Casimir inequalities for a spin-(1, ½, 1, 1) Heisenberg strip with four sites, one triangle, one square and one pendant spin per cell

Each cell n ∈ ℤ has spins aₙ, bₙ, cₙ and dₙ of lengths 1, ½, 1 and 1 (ħ = 1), and

H = Σₙ [aₙ·bₙ + bₙ·cₙ + aₙ·cₙ + bₙ·dₙ + bₙ·aₙ₊₁ + cₙ·bₙ₊₁].

Bound the ground-state energy per cell, e, in exact rationals by adding angular momenta.

Bounds and percentage ranges are rounded outwards (lower ends down, upper ends up). The gap and percentages come from the printed bounds.

Averaged over n, let x = ⟨aₙ·bₙ + bₙ·cₙ⟩/2, y = ⟨aₙ·cₙ⟩, z = ⟨bₙ·dₙ⟩ and u = ⟨bₙ·aₙ₊₁ + cₙ·bₙ₊₁⟩/2, so that e = 2x + y + z + 2u. A block here is two groups of spins, with one coupling inside each and one between them. The pairs in a group of total length A add up to [A(A + 1) − Σs(s + 1)]/2, and groups of lengths A ≥ B have a scalar product in [−B(A + 1), AB]. A block's lowest level, averaged over its images under the lattice's symmetries, is a linear inequality on the means, and a linear program combines these.

Single bonds give x ≥ −1, y ≥ −2, z ≥ −1 and u ≥ −1, so e ≥ −2 − 2 − 1 − 2 = −7.

Blocks of three spins:
- (a₁ + b₁ + c₁)² ≥ 3/4 (spin ½ or more) puts its three pairs' sum at or above (3/4 − 2×2 − 3/4)/2, so 2x + y ≥ −2 (the last optimum had −4).
- b₁·(d₁ + a₂) ≥ −½×(2 + 1), so z + u ≥ −3/2 (was −2).
- b₂·(c₁ + a₃) ≥ −½×(2 + 1), so u ≥ −3/4 (was −1).
Then e = (2x + y) + (z + u) + u ≥ −2 − 3/2 − 3/4 = −17/4 = −4.25. An optimal point is x = −1/2, y = −1, z = −3/4, u = −3/4.

Blocks of four spins:
- b₂·(c₁ + d₂ + a₃) ≥ −½×(3 + 1), so z + 2u ≥ −2 (was −9/4).
Then e = (2x + y) + (z + 2u) ≥ −2 − 2 = −4. An optimal point is x = −1/2, y = −1, z = −1, u = −1/2. Such blocks of five or six gain nothing in x, y, z and u alone.

All two-group blocks of up to six among seven consecutive spins (ordered a₁, b₁, c₁, d₁, a₂, …), with 17 unknowns, stay at −4.

From above, take products of blocks in which two groups at full length are coupled to their least total spin. The projection theorem gives the moments, and a bond between blocks has their product. Periods of 1 and 2 cells were searched.
- Single spins, repeated every cell: point a₁, c₁, d₁ up and b₁ down. Then x = −1/2, y = 1, z = −1/2 and u = −1/2, so e ≤ −3/2 = −1.5.
- Pairs, repeated every cell: couple a₁ with c₁ to a singlet, so that ⟨a₁·c₁⟩ = −2; couple d₁ with b₁ to total spin ½, pointing up, so that ⟨b₁·d₁⟩ = −1, ⟨dᶻ₁⟩ = 2/3 and ⟨bᶻ₁⟩ = −1/6. Then x = 0, y = −2, z = −1 and u = 0, so e ≤ −3.
- Up to five spins: nothing lower was found.

Numerically, locally translation-invariant density matrices on 8 spins certify e ≥ −3.757 (1 s for the best cluster tried), and a matrix-product state of bond dimension 32 certifies e ≤ −3.583 (2 s). The gap between the rational bounds −4 and −3 is 1.00, about 28% of |e| ≈ 3.583. By the numerical bounds, the rational lower bound's own error is 24 to 42% of that gap.

The matrix-product state has x = −0.063, y = −1.671, z = −0.734 and u = −0.526 (uncertified). Its excess over −4, which includes its own error, is the sum of each inequality's slack times its multiplier:

inequality | slack | multiplier | product
2x + y ≥ −2 | 0.203 | 1 | 0.203
z + 2u ≥ −2 | 0.214 | 1 | 0.214

These products, from the rounded means, add up to 0.417.

With coupling J on the u bonds, e = 2x + y + z + 2Ju. The inequalities above give:

J | optimal x, y, z, u | e ≥
0 to 1 | −1/2, −1, −1, −1/2 | −3 − J
1 to 4 | −1/2, −1, −1/2, −3/4 | −5/2 − (3/2)J